Sturmian bounds for H₇⁶⁺ as a centred trigonal antiprism

Nucleus 1 (charge 1) is at (0,0,0); nuclei 2–4 (charge 1) are at height z = 1.5, 1.5 from the z axis, at azimuths 0°, 120° and 240°; nuclei 5–7 (charge 1) are at height z = −1.5, 1.5 from the z axis, at azimuths 60°, 180° and 300°. They are held fixed. An electron in ℝ³, at distances r₁, …, r₇ from them, has H = −½Δ − 1/r₁ − … − 1/r₇ in atomic units. We enclose its ground energy E.

Bounds are rounded outwards (lower ones down, upper ones up), and the ratios Mv/v up for E's lower bound and down for its upper one. Gaps and percentages of −E come from the printed bounds.

The point group D₃d makes the sites within {2–7} equivalent. The table gives the distances Rᵢⱼ, the potential of the other charges Zⱼ, and ⟨H⟩ (rounded up) in each nucleus's own 1s orbital. Distances, overlaps and matrices are shown rounded, but used unrounded.
site | to 1 | to 2 | to 3 | to 4 | to 5 | to 6 | to 7 | Σ Zⱼ/Rᵢⱼ | 1s energy
1 | 0 | 2.12 | 2.12 | 2.12 | 2.12 | 2.12 | 2.12 | 2.83 | −3.20
2 | 2.12 | 0 | 2.60 | 2.60 | 3.35 | 4.24 | 3.35 | 2.07 | −2.53
Site 1 gives E ≤ −3.20, and merging all 7 units of charge gives E ≥ −24.5.

In the inner product of −½Δ + k²/2, k/rᵢ = Σₙ Pᵢₙ/n, where Pᵢₙ projects on the n² Sturmians of shell n about site i (hydrogen orbitals, all with exponent k). So H ≥ −k²/2 exactly when K = Σ ZᵢPᵢₙ/n is at most k (Birman–Schwinger). Past shell N, replacing 1/n by 1/(N+1) raises K and gives a lower bound on E, while replacing it by 0 gives an upper bound. As Σₙ Pᵢₙ = 1, either leaves a finite matrix.

For N = 1, K ≤ 3.5 + ½Σ ZᵢPᵢ₁, and that sum's nonzero eigenvalues are those of Mᵢⱼ = S(Rᵢⱼ)Zⱼ, with the overlap S(R) = (1+kR)e^(−kR). For a positive v, the top one lies between the least and greatest (Mv)ᵢ/vᵢ (Collatz–Wielandt). At k = 4.1, S(2.12) = 0.0016 and the rest are under 0.0005. With v = 1 the greatest ratio is 1.010. So K ≤ 3.5 + 1.010/2 ≤ 4.1, and E ≥ −8.405.
For the upper bound, K ≥ Σ ZᵢPᵢ₁. At k = 1.52, S(2.12) = 0.168, S(2.60) = 0.095, S(3.35) = 0.037 and S(4.24) = 0.012. Here are M, with its columns summed over equivalent sites, and a v:
M | 1 | 2–7 | v | Mv/v
1 | 1 | 1.008 | 3 | 1.672
2 | 0.168 | 1.277 | 2 | 1.529
So K reaches 1.529 ≥ 1.52, and E ≤ −1.1552.

More shells, with k tuned, give these bounds in interval arithmetic. Only functions invariant under D₃d are needed, as the ground state is positive.
N | functions | tail 7/(N+1) | lower | upper | gap/(−E) | time
1 | 2 | 7/2 | −8.02 | −1.19 | 207% | 10 ms
2 | 6 | 7/3 | −4.59 | −1.84 | 83% | 10 ms
3 | 14 | 7/4 | −3.57 | −2.49 | 33% | 10 ms
4 | 26 | 7/5 | −3.37 | −2.99 | 12% | 10 ms
6 | 70 | 1 | −3.320 | −3.280 | 1.2% | 20 ms
8 | 148 | 7/9 | −3.311 | −3.293 | 0.54% | 50 ms
12 | 440 | 7/13 | −3.3060 | −3.3007 | 0.16% | 0.3 s
16 | 978 | 7/17 | −3.3050 | −3.3027 | 0.070% | 1.7 s
20 | 1836 | 1/3 | −3.3046 | −3.3032 | 0.042% | 6.3 s
From N = 12 to 20 the gap falls like N^−2.6. The upper bound passes site 1's −3.20 by N = 6. An uncertified Ritz calculation in 301 Gaussians gives −3.3040.

A cut only misprices the weight beyond it. Here, uncertified, are the N = 20 trial state's weights ⟨Pᵢₙ⟩ in percent, the Gaussians' ⟨1/rᵢ⟩ = −∂E/∂Zᵢ, and the same derivative of the N = 2 lower bound.
site | n=1 | 2 | 3 | 4 | 5 | 6 | n>6 | ⟨1/rᵢ⟩ | at N=2
1 | 48.8 | 35.6 | 12.2 | 2.0 | 0.8 | 0.1 | 0.5 | 1.10 | 1.88
2 | 3.3 | 11.1 | 27.2 | 34.5 | 17.5 | 3.3 | 3.1 | 0.478 | 1.12
So ⟨−½Δ⟩ ≈ −3.304 + 1.10 + 6×0.478 ≈ 0.66. Cutting only some sites from 12 shells to 2 drops the lower bound from −3.306 to −4.535 for {2–7} (37% of −E) and −3.314 for {1} (0.24%).

Taking one nucleus away, with the others fixed, releases its repulsion less the rise in E:
removed | N | new E | repulsion lost | net energy released
1 | 16 | [−2.4538, −2.4513] | [2.8284, 2.8285] | [1.9751, 1.9791]
2 | 9 | [−2.877, −2.865] | [2.0731, 2.0732] | [1.633, 1.647]
Losing nucleus 1 provably releases most among these.